Energy bounds for the spin-3/2 transverse-field Ising chain with period-doubling bonds

An infinite chain has spins Sₙ of length 3/2 (ħ = 1). A bond of type A adds −SˣₙSˣₙ₊₁ to H, and one of type B adds −0.25 SˣₙSˣₙ₊₁. Each site adds −1.5 Sᶻₙ. The letters are those of the infinite word that A → AB, B → AA generates. Bound the ground-state energy per site, e.

Bounds are rounded outwards (lower ones down, upper ones up). Gaps come from the printed bounds.

The word begins ABAAABABABAAABAAABAAABAB. The letter counts transform by [[1, 2], [1, 0]], with leading eigenvalue 2, so A and B have frequencies 2/3 and 1/3. Counting longer words in the substituted ones gives theirs likewise. Share each term equally among the windows of three spins that hold it. H is the sum of the windows' operators, so e is at least the mean of their lowest levels.

bonds | frequency | operator | lowest level
AA | 1/3 | −0.5 Sˣ₁Sˣ₂ − 0.5 Sˣ₂Sˣ₃ − 0.5 Sᶻ₁ − 0.5 Sᶻ₂ − 0.5 Sᶻ₃ | −2.86750
AB | 1/3 | −0.5 Sˣ₁Sˣ₂ − 0.125 Sˣ₂Sˣ₃ − 0.5 Sᶻ₁ − 0.5 Sᶻ₂ − 0.5 Sᶻ₃ | −2.47212
BA | 1/3 | −0.125 Sˣ₁Sˣ₂ − 0.5 Sˣ₂Sˣ₃ − 0.5 Sᶻ₁ − 0.5 Sᶻ₂ − 0.5 Sᶻ₃ | −2.47212

So e ≥ −2.6040.

On four spins equal shares give −2.5784. Shares may depend on the word, if they still add up along the chain. These optimized and rounded ones do better:

bonds | frequency | operator | lowest level
AAA | 1/6 | −0.2 Sˣ₁Sˣ₂ − 0.6 Sˣ₂Sˣ₃ − 0.2 Sˣ₃Sˣ₄ − 0.2 Sᶻ₁ − 0.6 Sᶻ₂ − 0.5 Sᶻ₃ − 0.2 Sᶻ₄ | −2.8366
AAB | 1/6 | −0.2 Sˣ₁Sˣ₂ − 0.8 Sˣ₂Sˣ₃ − 0.15 Sˣ₃Sˣ₄ − 0.2 Sᶻ₁ − 0.8 Sᶻ₂ − 1.2 Sᶻ₃ − 0.1 Sᶻ₄ | −3.8172
ABA | 1/3 | 0 | 0.0000
BAA | 1/6 | −0.1 Sˣ₁Sˣ₂ − 0.8 Sˣ₂Sˣ₃ − 0.2 Sˣ₃Sˣ₄ − 0.1 Sᶻ₁ − 1.2 Sᶻ₂ − 0.7 Sᶻ₃ − 0.2 Sᶻ₄ | −3.6709
BAB | 1/6 | −0.1 Sˣ₁Sˣ₂ − Sˣ₂Sˣ₃ − 0.15 Sˣ₃Sˣ₄ − 0.1 Sᶻ₁ − 1.4 Sᶻ₂ − 1.4 Sᶻ₃ − 0.1 Sᶻ₄ | −4.7799

So e ≥ −2.5175.

From above, cut the chain into blocks in symmetrized ground states, so that cut bonds average to zero. For example, open blocks have ground energies −4.720 for A, −4.512 for B, −10.052 for AAA, −9.609 for AAB, −9.475 for ABA and −9.259 for BAB. Optimized cuts give e ≤ −2.360 for blocks of up to 2 spins, −2.464 for 4, −2.470 for 6 and −2.476 for 8. With up to six, the main blocks are ABAAA (38% of the spins), AAABA (37%) and AAA (17%). After 10 substitutions A and B become blocks of 1024 and 1024 spins that tile the chain with the frequencies of A and B. On them, matrix-product states of bond dimension 16 have energies of at most −2550.20 and −2550.20, so the mean energy over the mean length gives e ≤ −2.490.

In the optimized lower bounds below, each window may pass to the next any operator on their common spins, which can beat the shares printed above. A gap is the distance to −2.490, as a fraction of |e| ≈ 2.490.

spins | words | equal shares | gap | optimized | gap | time
3 | 3 | −2.6040 | 4.6% | −2.539 | 2.0% | 0.1 s
4 | 5 | −2.5784 | 3.6% | −2.511 | 0.84% | 11 s

Hence −2.511 ≤ e ≤ −2.490. The lower bound comes from the optimized windows of four spins in this table, by a separate certificate that is not printed.